Barta's bound for the Heisenberg model on a 19-site fragment of the simple cubic lattice

For 19 spins 1/2, H = Σ Sᵢ·Sⱼ over 27 bonds: the path 5–6–…–9, the path 13–14–…–17, 1–2, 1–6, 2–3, 2–4, 2–7, 3–8, 4–11, 5–13, 6–10, 6–14, 7–11, 7–15, 8–12, 8–16, 9–17, 10–11, 11–12, 14–18, 16–19. Bound the lowest energy E with total Sᶻ = 1/2, and the step from E to the lowest energy with Sᶻ = 3/2.

Bounds are rounded outwards (lower ones down, upper ones up) unless marked “about”. Errors and the step's range come from the printed bounds.

Rotating the sublattice {2,6,8,11,13,15,17,18,19} by π about z (Marshall) makes every exchange element −1/2, so E ≥ min Hψ/ψ for any ψ > 0 on the 92,378 configurations with 9 spins down. By Lieb–Mattis the ground state has spin (10 − 9)/2 = 1/2, so E is its energy. If a counts antiparallel bonds, ψ = 1 has Hψ/ψ = 6.75 − a. As a is at most 27 and averages 27×2×9×10/(19×18) = 270/19, −20.25 ≤ E ≤ −7.460.

Take ψ = tᵃ with t = 1.26. Exchanging an antiparallel bond's spins adds −½t^(the change in a) to the diagonal energy. The worst configuration at 12 of the 22 values of a:
a | configurations | down spins of the worst | Hψ/ψ
27 | 1 | {2,6,8,11,13,15,17,18,19} | −6.75 − ½(2t⁻² + 2t⁻³ + 8t⁻⁴ + 8t⁻⁵ + t⁻⁶ + 4t⁻⁷ + 2t⁻⁸) ≥ −11.406
24 | 18 | {2,6,8,9,11,13,15,16,18} | −5.25 − ½(t + 2 + 2t⁻¹ + t⁻² + 2t⁻³ + 9t⁻⁴ + 3t⁻⁵ + 3t⁻⁷ + t⁻⁸) ≥ −11.123
22 | 168 | {1,4,5,7,8,9,10,14,16} | −4.25 − ½(2t³ + 1 + t⁻¹ + 6t⁻² + 4t⁻³ + 2t⁻⁴ + 4t⁻⁵ + t⁻⁶ + t⁻⁷) ≥ −11.288
20 | 1002 | {2,6,7,8,11,13,16,17,18} | −3.25 − ½(t⁴ + 2t + 1 + 4t⁻¹ + 8t⁻² + 4t⁻³) ≥ −11.377
19 | 2126 | {2,6,7,11,13,15,17,18,19} | −2.75 − ½(t⁸ + 3 + 2t⁻¹ + 6t⁻² + 5t⁻³ + t⁻⁴ + t⁻⁵) ≥ −11.716
18 | 4229 | {2,3,6,7,11,13,17,18,19} | −2.25 − ½(2t⁴ + t³ + t + 5 + t⁻¹ + 4t⁻² + 4t⁻³) ≥ −11.558
16 | 11,104 | {3,4,5,6,8,9,10,14,16} | −1.25 − ½(2t⁴ + 2t³ + 2t² + 4 + 4t⁻¹ + 2t⁻²) ≥ −11.576
14 | 15,325 | {3,4,8,9,10,13,14,15,16} | −0.25 − ½(2t⁴ + 2t³ + 2t² + 3t + 5) ≥ −10.749
12 | 10,454 | {2,4,7,9,11,13,14,15,17} | 0.75 − ½(2t⁴ + 3t³ + 6t² + t) ≥ −10.164
10 | 3282 | {2,3,4,13…18} | 1.75 − ½(t⁷ + 2t⁴ + 3t³ + 3t² + t) ≥ −9.304
8 | 428 | {3,8,12…16,18,19} | 2.75 − ½(t⁷ + 5t⁴ + t³ + t²) ≥ −7.867
6 | 36 | {1,5,6,9,10,13,14,17,18} | 3.75 − ½(t⁸ + 2t⁵ + 3t⁴) ≥ −6.383
The other values of a give at least −11.694, so E ≥ −11.716.

For comparison, H is the sum of the stars of 1, 2, 3, 4 and 5 bonds around {2,6,8,11,13,15,17,18,19}, with the minima −(1 + 2)/4, −(2 + 2)/4, −(3 + 2)/4, −(4 + 2)/4 and −(5 + 2)/4, so E ≥ −2×0.75 − 2×1 − 1.25 − 2×1.5 − 2×1.75 = −11.25.

The eigenvector certifies −9.84228 ≤ E ≤ −9.84227. Barta's and Rayleigh's bounds, each optimized, with parameters counted after symmetry and errors relative to that upper end:
  tᵃ (1 parameter, 0.2 s): −11.695 (19%) and −9.346 (5.0%)
  a factor per bond and site (21 parameters, 0.8 s): −10.794 (9.7%) and −9.616 (2.3%)
  + pairs at distance 2 (42 parameters, 2 s): −10.544 (7.1%) and −9.705 (1.4%)
  + all pairs (69 parameters, 9 s): −10.351 (5.2%) and −9.766 (0.77%)
Rayleigh's best t is about 1.353, and at its unrounded value Barta's bound is about −13.8.

With 8 spins down, such functions give [−10.169, −9.511]. So by them alone the step lies between −10.169 + 9.766 = −0.403 and −9.511 + 10.351 = 0.84, which doesn't even show its sign. That sector's eigenvector certifies [−9.59060, −9.59059], and the two eigenvectors narrow the difference to [0.25167, 0.25169].